Free energy of a spin-1 Heisenberg cluster of six sites

Quantum spins a, b, c, d, e, f of size 1 have H = ΣJ S·S′ = a·c + b·c + b·d + d·e + 2 (a·f + c·d + e·f). With ħ and Boltzmann's constant 1, bound F = −T ln Z at T = 3.

Bounds are rounded outwards (lower ones down, upper ones up), and the gaps between them come from the printed numbers.

There are 3⁶ = 729 states. With X = S(S + 1) = 2, the means mₙ of Hⁿ over them are m₁ = 0, m₂ = ΣJ²XX′/3 = (4×2² + 3×4×2²)/3 = 64/3 and, with one triangle, bcd, m₃ = (2/3)ΣΠ(JX) − ΣJ³XX′/6 = (2/3)(16) − 112/6 = −8. Exact integer traces give the next ones as 1136, −26560/27, 2251816/27, −9741928/81.

Adding angular momenta, c·(a + b) ≥ −3, 2 f·(a + e) ≥ −6, d·(b + e) ≥ −3 and 2 c·d ≥ −4, so H ≥ −16. Parallel spins give the ceiling 10.

Z/729 is the mean over the spectrum of φ(x) = exp(−(1/3)x), whose derivatives alternate in sign. A Gauss, Radau or Lobatto rule replaces the spectrum by a few weighted nodes with the same first K moments. It fixes none, one or both of those two ends as nodes, and the others are the roots of an orthogonal polynomial. By Hermite's remainder it overestimates Z if it has a node at −16, and otherwise underestimates it.
K = 2: Radau gives (1/13) φ(−16) + (12/13) φ(4/3) ≈ 15.933 + 0.592, so F ≥ −28.190.
   Radau gives (75/91) φ(−32/15) + (16/91) φ(10) ≈ 1.6782 + 0.0063, so F ≤ −21.339.
K = 3: Lobatto gives 0.032222 φ(−16) + 0.84325 φ(−45/52) + 0.12453 φ(10) ≈ 6.674 + 1.125 + 0.004, so F ≥ −25.939.
   Gauss, from the roots of 24x² + 9x − 512, gives 0.47972 φ(−4.8101) + 0.52028 φ(4.4351) ≈ 2.384 + 0.119, so F ≤ −22.527.
K = 4: Radau, from the roots of 686x² − 1268x − 12601, gives 0.011095 φ(−16) + 0.5784 φ(−3.460) + 0.4105 φ(5.309) ≈ 2.298 + 1.833 + 0.070, so F ≥ −24.081.
   Radau, from the roots of 989x² + 4184x − 12964, gives 0.307911 φ(−6.30842) + 0.6284 φ(2.078) + 0.06366 φ(10) ≈ 2.522 + 0.314 + 0.002, so F ≤ −22.904.
K = 5: Lobatto, from the roots of 389871x² + 895048x − 5763276, gives 0.004614 φ(−16) + 0.39220 φ(−5.1604) + 0.5513 φ(2.865) + 0.05184 φ(10) ≈ 0.956 + 2.191 + 0.212 + 0.002, so F ≥ −23.412.
   Gauss, from the roots of x³ + 0.57094x² − 53.036x − 4.1802, gives 0.19114 φ(−7.5355) + 0.5977 φ(−0.07876) + 0.2112 φ(7.043) ≈ 2.356 + 0.614 + 0.020, so F ≤ −23.060.
K = 6: Radau, from the roots of x³ − 1.8865x² − 48.494x + 40.960, gives 0.001936 φ(−16) + 0.2593 φ(−6.518) + 0.5745 φ(0.8296) + 0.1643 φ(7.575) ≈ 0.401 + 2.277 + 0.436 + 0.013, so F ≥ −23.196.
   Radau, from the roots of x³ + 5.834585x² − 30.76787x − 73.17696, gives 0.121695 φ(−8.45076) + 0.48844 φ(−1.9122) + 0.3539 φ(4.528) + 0.03600 φ(10) ≈ 2.0354 + 0.9239 + 0.0782 + 0.0013, so F ≤ −23.109.

Twenty traces took 0.4 s. Gaps are relative to −T ln 729 − F, which is 3.35 at the last row's midpoint, and K = 11 is skipped.
K | F ≥ | F ≤ | gap
6 | −23.196 | −23.109 | 2.6%
7 | −23.140 | −23.121 | 0.57%
8 | −23.1287 | −23.1250 | 0.11%
9 | −23.12611 | −23.12555 | 0.017%
10 | −23.125763 | −23.125670 | 0.0028%
12 | −23.1256880 | −23.1256863 | 5.1×10⁻⁵%
For the lower bound at K = 6, the bond-by-bond floor −20 gives −23.259, and the floor −11.15 from a certified diagonalization gives −23.145.

The susceptibility has χT = tr M²e^(−H/T)/Z, with M = ΣSᶻ. The same rules bound that trace, on the spectrum weighted by M², and it is divided by the opposite bound on Z. The mean of M² over all states is ΣX/3 = 4, that of M²H is (2/9)ΣJXX′ = 80/9, and higher powers of H give 2720/27, 13456/27, 481760/81, 9158960/243. With K = 12:
T | F ≥ | F ≤ | χT ≥ | χT ≤
12 | −79.993 | −79.992 | 3.315 | 3.316
6 | −41.319 | −41.318 | 2.752 | 2.753
3 | −23.126 | −23.125 | 1.973 | 1.974
3/2 | −15.478 | −15.476 | 1.292 | 1.296
3/4 | −12.93 | −12.64 | 0.65 | 1.77